Three different atoms in a one-dimensional trap

Atoms A, B and C of masses 1, 1 and 3 move on a continuous line, each in a harmonic trap with ħ = ω = 1. Pairs repel by gδ(x − x′), with g(AB) = 5, g(AC) = 2 and g(BC) = 0.5. E is the lowest level of even parity of the internal motion, without the centre of mass's ½.

Bounds are rounded outwards (lower ones down, upper ones up). Gaps come from the printed numbers.

In mass-scaled coordinates this is a plane oscillator, where a pair of reduced mass μ makes a δ line of strength γ = g√μ: 5√(1/2) = 3.5355 for AB, 2√(3/4) = 1.7321 for AC and 0.5√(3/4) = 0.43301 for BC. Each ordering fills a wedge of angle φ, with cos²φ = (1/2) × (3/4)/1² = 3/8 (52.24°) for BAC, cos²φ = (1/2) × (3/4)/1² = 3/8 (52.24°) for ABC and cos²φ = (3/4) × (3/4)/3² = 1/16 (75.52°) for ACB. Free levels are 1, 3, 3, 3, 5, 5, 5, 5, …, and hard cores on all three pairs give 1 + 180°/75.52° in ACB, so 1 ≤ E ≤ 3.384.

In the free state with (0, 0) quanta along and across AB, √π V = 3.5355 + 1.7321 + 0.43301 ≈ 5.701, so first order estimates 1 + 5.701/√π = 4.216, beyond even the hard-core value.

Weinstein weakens each line by letting it act on only n Hermite modes. With G their free resolvent, each negative eigenvalue of 1/γ + G(ε) is a level lifted above ε. Take ε = 2.12 and the mode exp(−x²/2), which leaves 1.62 for the motion across. On one line G = Γ(−0.56)/2Γ(−0.06) = 0.1039. Between lines √π G = Σⱼ C(2j, j) 4⁻ʲ cos²ʲφ/(2j + 1 − ε):
AB and AC: −1/1.12 + (3/16)/0.88 + (27/512)/2.88 + (135/8192)/4.88 + 0.00541/6.88 + …, so the whole series gives G = −0.3707
AB and BC: −1/1.12 + (3/16)/0.88 + (27/512)/2.88 + (135/8192)/4.88 + 0.00541/6.88 + …, so G = −0.3707
AC and BC: −1/1.12 + (1/32)/0.88 + (3/2048)/2.88 + 7.63×10⁻⁵/4.88 + 4.17×10⁻⁶/6.88 + …, so G = −0.4834.
On AB, AC and BC, 1/γ + G = [[0.2828 + 0.1039, −0.3707, −0.3707], [−0.3707, 0.5774 + 0.1039, −0.4834], [−0.3707, −0.4834, 2.3094 + 0.1039]], with eigenvalues −0.0054, 0.914 and 2.57. Of one free level under 2.12, none can stay, so E ≥ 2.12. At 2.17, [[0.430, −0.342, −0.342], [−0.342, 0.724, −0.461], [−0.342, −0.461, 2.456]] lifts zero of one, too few.

Rayleigh–Ritz with polynomials in each wedge's polar coordinates gives upper bounds. Gaps are relative to the shift from 1, about 1.29.
n | trial functions | lower | upper | gap | time
1 | 7 | 2.12 | 2.32 | 16% | 0.12 s
2 | 19 | 2.274 | 2.295 | 1.6% | 0.13 s
4 | 61 | 2.2895 | 2.2934 | 0.30% | 0.16 s
8 | 127 | 2.2923 | 2.2934 | 0.085% | 0.23 s
16 | 271 | 2.29300 | 2.29332 | 0.025% | 0.50 s
32 | 433 | 2.29321 | 2.29332 | 0.0085% | 1.1 s
So 2.29321 ≤ E ≤ 2.29332. Eight modes give 1.744 without AB (whose trial ⟨V⟩ is 0.138), 1.874 without AC (whose trial ⟨V⟩ is 0.184) and 2.081 without BC (whose trial ⟨V⟩ is 0.174).

The same methods enclose the other low levels of this symmetry.
level | free | bounds (lower at n = 8) | all cores hard
second | 3 | [3.580191, 3.580195] | 1 + 180°/52.24° ≈ 4.446 in BAC
third | 3 | [3.72462, 3.72476] | 1 + 180°/52.24° ≈ 4.446 in ABC
fourth | 3 | [4.1890, 4.1917] | 3 + 180°/75.52° ≈ 5.383 in ACB
fifth | 5 | [5.119162, 5.119163] | 1 + 360°/75.52° ≈ 5.767 in ACB
sixth | 5 | [5.539023, 5.539038] | 3 + 180°/52.24° ≈ 6.446 in BAC

Scaling all couplings:
g(AB), g(AC), g(BC) | lower at n = 16 | upper
0.5, 0.2, 0.05 | 1.2846714 | 1.2846783
2.5, 1, 0.25 | 1.93730 | 1.93748
10, 4, 1 | 2.62028 | 2.62063
50, 20, 5 | 3.17521 | 3.17535